3-state Potts model on the layered tetragonal lattice, with J₁, J₂, J₃ and J₅

The infinite layered tetragonal lattice consists of the integer points (x, y, z), with metric R² = 2x² + 2y² + 3z². Each site has one of 3 colours s, and H = Σ J δ(sᵢ, sⱼ), counting each pair once, with couplings labelled by symmetry class.

class | R² | example | pairs per site
1 | 2 | (0,0,0) to (1,0,0) | 2
2 | 3 | (0,0,0) to (0,0,1) | 1
3 | 4 | (0,0,0) to (1,1,0) | 2
5 | 7 | (0,0,0) to (1,1,1) | 4

Bound the ground-state energy per site, E₀, for (J₁, J₂, J₃, J₅) = (4, 1, 1, −1), (8, 5, 8, 1), (3, 1, 3, 3) and (4, −1, 1, 1).

With spatial averages P = ⟨δ(sᵢ, sⱼ)⟩, the energy per site is E = 2J₁P₁ + J₂P₂ + 2J₃P₃ + 4J₅P₅. An inequality that holds in every state of a small cluster can be averaged over all the cluster's symmetry images. That makes it a linear constraint on these moments in any configuration, periodic or not. Below, a, b, c, … are the values on a cluster's sites, in order, and brackets give the classes of their pairs. Each step adds a constraint that the last optimum violates, and minimizes E again. The steps were picked from a wider search, with the final certificate known.

For (4, 1, 1, −1), E = 8P₁ + P₂ + 2P₃ − 4P₅. Term by term, E ≥ −4 at the moments (P₁, P₂, P₃, P₅) = (0, 0, 0, 1).
On the square a (0,0,0), b (1,0,0), c (0,1,0), d (1,1,0) [ab, ac, bd, cd in class 1; ad, bc in 3], unit weights give ⟨Σ N²⟩ = 4 + 8P₁ + 4P₃ ≥ 4+1+1, or L₁ = −1 + 4P₁ + 2P₃ ≥ 0. Here N is the total weight of the sites of one colour, and 3 integers with a given sum have the least Σ N² when as equal as possible. It was −1 at the last optimum; now linear programming gives E ≥ −3 at (0, 0, 1/2, 1).
On the right triangle a (0,0,0), b (1,1,0), c (0,0,1) [ac in 2; ab in 3; bc in 5], weights 1, −1, 1 give ⟨Σ N²⟩ = 3 + 2P₂ − 2P₃ − 2P₅ ≥ 1, or L₂ = 1 + P₂ − P₃ − P₅ ≥ 0. It was −1/2; now E ≥ −5/2 at (0, 1/2, 1/2, 1).
The certificate is E + 5/2 = (3/2)L₁ + L₂ + 2P₁ + 3(1 − P₅), in which no term is negative. From above, a search of periodic cells suggests colour 1 at (0,0,0); colour 2 at (0,0,1); otherwise colour 3, with periods (1,1,1), (1,−1,1), (−1,1,1) (4-site cell). Per cell 0 of 8, 2 of 4, 4 of 8 and 16 of 16 pairs are alike, which matches the optimum, so E₀ = −5/2.
Relative to the ordering energy (a uniformly random configuration’s energy minus this one’s), 7/3 + 5/2 = 29/6, the gap went 31%, 10%, 0, and dropping one constraint reopens it to 31% (L₁) or 10% (L₂). As P₃ = 1/2 + (1/2)L₁ − 2P₁, any configuration within ε of E₀ has 1/2 − ε ≤ P₃ ≤ 1/2 + (1/3)ε.

For (8, 5, 8, 1), E = 16P₁ + 5P₂ + 16P₃ + 4P₅. With L₁ and L₂, E ≥ 4 at (1/4, 0, 0, 0).
On the rectangle a (0,0,0), b (1,1,0), c (0,0,1), d (1,1,1) [ac, bd in 2; ab, cd in 3; ad, bc in 5], unit weights give ⟨Σ N²⟩ = 4 + 4P₂ + 4P₃ + 4P₅ ≥ 4+1+1, or L₃ = −1 + 2P₂ + 2P₃ + 2P₅ ≥ 0. It was −1; now E ≥ 6 at (1/4, 0, 0, 1/2).
The certificate is E − 6 = 4L₁ + 2L₃ + P₂ + 4P₃. Take colour 1 at (0,0,0); colour 2 at (0,1,0); otherwise colour 3, with periods (1,0,1), (1,0,−1), (0,2,0) (4-site cell). Per cell 2 of 8, 0 of 4, 0 of 8 and 8 of 16 pairs are alike, which matches the optimum, so E₀ = 6.
Relative to the ordering energy, 41/3 − 6 = 23/3, the gap went 26%, 0, and dropping one constraint reopens it to 52% (L₁) or 26% (L₃). For general couplings the multipliers are J₁/2 on L₁, 2J₅ on L₃, J₂ − 4J₅ on P₂ and 2J₃ − J₁ − 4J₅ on P₃. Varying J₃ alone, the proof holds for J₃ ≥ 6. Below 6 the structure is beaten by colour 1 at (0,0,0); colour 2 at (0,1,1); otherwise colour 3, with periods (1,0,1), (1,0,−1), (0,2,0) (4-site cell), with moments (0, 0, 1/2, 0).

For (3, 1, 3, 3), E = 6P₁ + P₂ + 6P₃ + 12P₅. With L₁ to L₃, E ≥ 2 at (1/4, 1/2, 0, 0).
The certificate is E − 2 = (3/2)L₁ + (1/2)L₃ + 2P₃ + 11P₅. Take colour 1 at (0,0,0); colour 2 at (0,0,1); otherwise colour 3, with periods (1,0,1), (1,0,−1), (0,2,0) (4-site cell). Per cell 2 of 8, 2 of 4, 0 of 8 and 0 of 16 pairs are alike, which matches the optimum, so E₀ = 2.
Relative to the ordering energy, 25/3 − 2 = 19/3, dropping one constraint reopens the gap to 24% (L₁) or 7.9% (L₃). For general couplings the multipliers are J₁/2 on L₁, J₂/2 on L₃, 2J₃ − J₁ − J₂ on P₃ and 4J₅ − J₂ on P₅. Varying J₂ alone, the proof holds for 0 ≤ J₂ ≤ 3. Below 0 the structure is beaten by colour 1 at (0,0,0); colour 2 at (1,0,0); otherwise colour 3, with periods (0,0,1), (2,0,0), (0,2,0) (4-site cell), with moments (1/4, 1, 0, 0). Above 3 it is beaten by colour 1 at (0,0,0); colour 2 at (0,1,1); otherwise colour 3, with periods (1,0,1), (1,0,−1), (0,2,0) (4-site cell), with moments (0, 0, 1/2, 0).

For (4, −1, 1, 1), E = 8P₁ − P₂ + 2P₃ + 4P₅. With L₁ to L₃, E ≥ 0 at (0, 1, 1/2, 0).
On the sites of L₂, weights −1, 1, 1 give ⟨Σ N²⟩ = 3 − 2P₂ − 2P₃ + 2P₅ ≥ 1, or L₄ = 1 − P₂ − P₃ + P₅ ≥ 0. It was −1/2; now E ≥ 1/2 at (0, 1/2, 1/2, 0).
On a (0,0,0), b (1,0,0), c (0,1,0), d (1,1,0), e (0,0,1), f (1,0,1), with [ab] for δ(a, b), add these lines, whose means follow the arrows:
  2([ab] + [cd] + [ef]) + [ac] + [bd] → 8P₁
  −2([ae] + [bf]) → −4P₂
  −([ad] + [bc]) → −2P₃
  3([cf] + [de]) → 6P₅
  [ce] + [df] − ([af] + [be]) → 0, in a further class 4, with R² = 5
Over 3⁶ states the least sum is −2, so L₅ = 1 + 4P₁ − 2P₂ − P₃ + 3P₅ ≥ 0. It was −1/2; now E ≥ 3/4 at (0, 1/4, 1/2, 0).
The certificate is E − 3/4 = (5/4)L₁ + (1/2)L₅ + P₁ + (5/2)P₅. Take colour 1 at (0,0,0), (0,0,1); colour 2 at (1,0,0), (0,1,0), (1,1,1); otherwise colour 3, with periods (2,0,0), (0,2,0), (0,0,2) (8-site cell). Per cell 0 of 16, 2 of 8, 8 of 16 and 0 of 32 pairs are alike, which matches the optimum, so E₀ = 3/4.
Relative to the ordering energy, 13/3 − 3/4 = 43/12, the gap went 21%, 7.0%, 0, and dropping one constraint reopens it to 35% (L₁) or 7.0% (L₅). The simpler choice of colour 1 at (0,0,0); colour 2 at (0,1,1); otherwise colour 3, with periods (1,0,1), (1,0,−1), (0,2,0) (4-site cell) has moments (0, 0, 1/2, 0), so the certificate's nonzero term is L₅ = 1/2, and it lies (1/2)·(1/2) = 1/4 above the lower bound.

The searches whose results were kept took 0.4 s.